Heat-bath dynamics of a lattice gas with excluded distances

Each site of an infinite chain is empty (0) or holds a particle (1). There may be no pair of particles at distance 2. A configuration's weight has a factor 1/2 for each pair of particles at distance 1. At rate 1 each site is redrawn given all the others. Bound the generator's gap Δ in equilibrium.

All bounds are rounded outwards (lower ones down, upper ones up). The percentage width comes from the printed bounds, as does the percentage after “at least”, which is rounded down.

Minus the generator is H = Σhᵢ, with projectors hᵢ = 1 − (conditional average over site i). In each context, with a dot for that site, the odds of 0:1 are
1:1 in 00·00
2:1 in 00·10 01·00
Elsewhere its value is forced.
The moves connect all fillings of 3 or more sites, so only constants are invariant.

Path coupling gives Δ ≥ κ if a one-site difference between two copies always heals faster, by κ, than it spreads. It spreads to a neighbour at the difference of that neighbour's two flip rates. The worst contexts, one for each net rate:
context | healing rate | spreading rates at offsets −2,−1,1,2 | net
0001·0001 | 1 | 1/3, 1/6, 0, 0 | 1/2
0000·0011 | 1 | 1/2, 1/6, 0, 0 | 1/3
0000·0001 | 1 | 1/2, 1/6, 1/6, 0 | 1/6
0000·0010 | 1 | 1/2, 1/6, 0, 1/3 | 0
0000·0000 | 1 | 1/2, 1/6, 1/6, 1/2 | −1/3
So it fails.

H² is H plus anticommutators, and only nearby ones can be negative. They obey {hᵢ,hⱼ} ≥ −c(hᵢ + hⱼ), with c the largest canonical correlation below 1 between the two sites, given the rest. The leading cases at each distance, one for each nonzero value:
context | joint weights | c²
00··00 | [[2,2], [2,1]] | 2²/(4·3·4·3) = 1/36
00·0·00 | [[1,1], [1,0]] | 1²/(2·1·2·1) = 1/4
00·0·10 | [[2,1], [2,0]] | 2²/(3·2·4·1) = 1/6
00·1·00 | [[2,1], [1,0]] | 1²/(3·1·3·1) = 1/9
So c ≤ 1/6 and 1/2 at distances 1 and 2: H² ≥ (1 − 2Σc)H has coefficient −1/3 and fails.

The transfer matrix on 00, 01, 10, 11 is [[2,2,0,0], [0,0,2,1], [2,0,0,0], [0,0,2,0]]/2. From 2x⁴ − 2x³ − 2x − 1 = 0 its top eigenvalue is 1.550, with left vector (1, 0.6450, 0.5503, 0.2080) and right (1, 0.5503, 0.6450, 0.4161). Unrounded, these give P(000) = 0.359, P(001) = 0.198, P(010) = 0.149, P(011) = 0.048, P(100) = 0.198, P(110) = 0.048.

Upper bounds. A test function Σₓe^(ikx)uₓ gives Δ ≤ f/S, its Dirichlet form over its variance, per site. Below, [w] is 1 where the string w occurs and 0 elsewhere. For u = [0] at k = π/2, f sums probability × rate × |change|² over one direction of each move that contributes: (1→0)1 0.0482 × 2/3 × 1; 0(1→0)0 0.149 × 1/2 × 1; 1(1→0) 0.0482 × 2/3 × 1. S is the Fourier sum of the covariances at all distances, and both come from unrounded values. The best few distinct bounds from each length of string, with k the best multiple of π/2 or π/3 for each u:
u | mean | covariance at distance 0, 1, … | k | S | f | Δ ≤
[0] | 0.754 | 0.185, −0.0122, −0.0604 | π/2 | 0.361 | 0.139 | 0.386
[00] | 0.557 | 0.247, 0.0492, −0.0782 | π/2 | 0.4850 | 0.2136 | 0.441
[01] | 0.198 | 0.159, −0.0390, −0.0390 | π/2 | 0.2705 | 0.1389 | 0.514
[001] | 0.198 | 0.159, −0.0390, −0.0390 | π/2 | 0.2705 | 0.1389 | 0.514
[010] | 0.149 | 0.127, −0.0223, −0.0223 | 2π/3 | 0.2042 | 0.1389 | 0.681
[0010] | 0.149 | 0.127, −0.0223, −0.0223, 0.0178 | 2π/3 | 0.2042 | 0.1389 | 0.681
Optimizing u on 3, 4, 5, 7, 9 sites (2, 3, 6, 15, 40 parameters, 0.08 s) gives Δ ≤ 0.375, 0.374, 0.3614, 0.3612, 0.3612 at k = 25π/48.

Lower bounds. Let εₘ be the least nonzero level of m consecutive terms with the worst fixed boundary. Terms more than 2 apart commute, so their products are ≥ 0, and ‖h‖ ≤ 1. Squaring the block and adding its translates, as Knabe did, then gives Δ ≥ (mεₘ − 2²)/(m − 2), which no length below makes positive. A semidefinite program also finds a γ for which H² − γH splits into positive m-term pieces and positive distant products, so Δ ≥ γ.
m | largest matrix | εₘ ≥ | that boundary | unknowns in the program | γ | seconds
3 | 6 | 0.5497 | 00…00 | 12 | 0.133 | 0.06
4 | 9 | 0.5008 | 00…00 | 43 | 0.149 | 0.09
5 | 15 | 0.4824 | 00…00 | 130 | 0.333 | 0.1
6 | 25 | 0.4495 | 00…00 | 371 | 0.339 | 0.2
7 | 40 | 0.4454 | 00…00 | 1020 | 0.3578 | 0.6
8 | 64 | 0.4215 | 00…00 | 2754 | 0.3597 | 7
9 | 104 | 0.4215 | 00…01 | 7344 | 0.3600 | 75

So 0.3600 ≤ Δ ≤ 0.3612, a width of 0.33% of the upper bound. The level ε₉ exceeds Δ by at least 16%.